Delsarte–Yudin and Cohn–Woo three-point bounds for 11 axes on ℝP⁷ with the frame potential (1 − r²)⁵

N = 11 undirected axes in ℝ⁸ act as classical particles. Two at an angle θ have the distance r = sin θ. The energy E sums (1 − r²)⁵ over all 55 pairs, and E₀ is its minimum.

Bounds are rounded outwards (lower ones down, upper ones up). The percentages that pairs and triples leave or close come from the printed bounds.

With t = cos²θ, a pair has f(t) = t⁵. The zonal polynomials of ℝP⁷ are P₁ = (8t − 1)/7, P₂ = (40t² − 20t + 1)/21, P₃ = (896t³ − 840t² + 180t − 5)/231, P₄ = (3840t⁴ − 5376t³ + 2240t² − 280t + 5)/429, … By the addition theorem, each structure factor S_k = 1 + (2/11) Σ_pairs P_k(t) is a sum of squares. For h = Σ c_k P_k,
E = 60.5 c₀ − 5.5 h(1) + Σ_pairs (f − h) + 5.5 Σ_(k≥1) c_k S_k,
so E₀ ≥ 60.5 c₀ − 5.5 h(1) if h ≤ f and c₁, c₂, … ≥ 0.

Where should h touch f? The uniform moments are ⟨t^j⟩ = 1/8, 3/80, … If S₁ to S_m vanished, a particle's 10 partners would have Σ t^j = 11⟨t^j⟩ − 1 = 3/8, −47/80, … up to j = m. Rule m, the Gauss or Radau quadrature for these sums, puts w partners at each root t of a polynomial. As f's derivatives are nonnegative, its Hermite interpolant there is an h ≤ f. Each has c_k ≥ 0, and proves E₀ ≥ 5.5 Σ w f. The last column is the rule's own 1 + Σ w P_(m+1)(t), which no real configuration can make negative. All entries are calculated from the unrounded t and w.
m | polynomial | t (w) | f(t) | lower bound | S_(m+1)
1 | 80t − 3 | 0.038 (10) | 7.416×10⁻⁸ | 0.00000407 | 1.1
At m = 2, the rule has a root outside (0, 1). Rule 1 has S₃ = 1.0, S₄ = 0.94, S₅ = 1.1, S₆ = 0.95, S₇ = 1.0, and nothing negative up to k = 12, so by duality those degrees add nothing.

The tangent at t = 0.04 is, to 10 decimals,
h = 0.0000001024 + 0.0000128(t − 0.04)
= −0.0000004096 + 0.0000128t
= 0.0000011904 + 0.0000112 P₁.
Here f − h = (t − 0.04)² f⁽²⁾(ξ)/2 ≥ 0, h(1) = 0.0000123904 and E₀ ≥ 0.0000038.

Rule 1 needs equiangular axes with Σ_z (x·z)(z·y) = (11/8) x·y. Among the 9 triangles on a pair, positive minus negative products of cosines would number (−5/8)/√t = −3.2275, so 2.8863 would be positive, which isn't an integer. About one particle, each of its partners would see others at azimuthal cosines 0.162 (×2.886), −0.24 (×6.114), so (from the unrounded values) their structure factors on S⁶ would start 0, 0, 1.39, 1.13, 0.84, 1.07.

For three distinct particles x, y, z let u = x·y, v = x·z, p = y·z − uv and q = (1 − u²)(1 − v²). The zonal polynomials of the azimuths about x become Q₀ = 1, Q₁ = p, Q₂ = (7p² − q)/6, Q₃ = (3p³ − pq)/2, Q₄ = (33p⁴ − 18p²q + q²)/16, Q₅ = (143p⁵ − 110p³q + 15pq²)/48, … Averaged over triples, for i, j of the parity of k, M_k[i, j] = 9⟨u^i v^j Q_k⟩ + ⟨u^(i+j) (1 − u²)^k⟩ is positive semidefinite, by the same addition theorem, and the Gram determinant requires q ≥ p². A semidefinite program adds this up to total degree D, and interval arithmetic verifies its bound.
D | moments | nearest shells t (w) with w > 0.06, uncertified | lower bound | seconds
8 | 14 | 0.04 (10) | no gain | 0.3
12 | 33 | 0.04 (10) | no gain | 0.5
16 | 63 | 0.04 (10) | no gain | 1.0
20 | 107 | 0.04 (10) | no gain | 4.2

The best of 1000 numerical descents has, numerically, 2 kinds of site (9 + 2). Its pairs lie at t = 0.037 (×9), 0.039 (×9), 0.042 (×18), 0.045 (×9), 0.049 (×9), 0.051 (×1), where f = 7×10⁻⁸, 1×10⁻⁷, 1.290×10⁻⁷, 1.950×10⁻⁷, 2.702×10⁻⁷, 3.377×10⁻⁷ (at the unrounded t). Its verified energy gives 0.00000407 ≤ E₀ ≤ 0.00000834. Pairs alone leave 51% of the upper bound. Triples close 0% of that at D = 8, 0% at D = 12, 0% at D = 16 and 0% at D = 20, leaving 51%.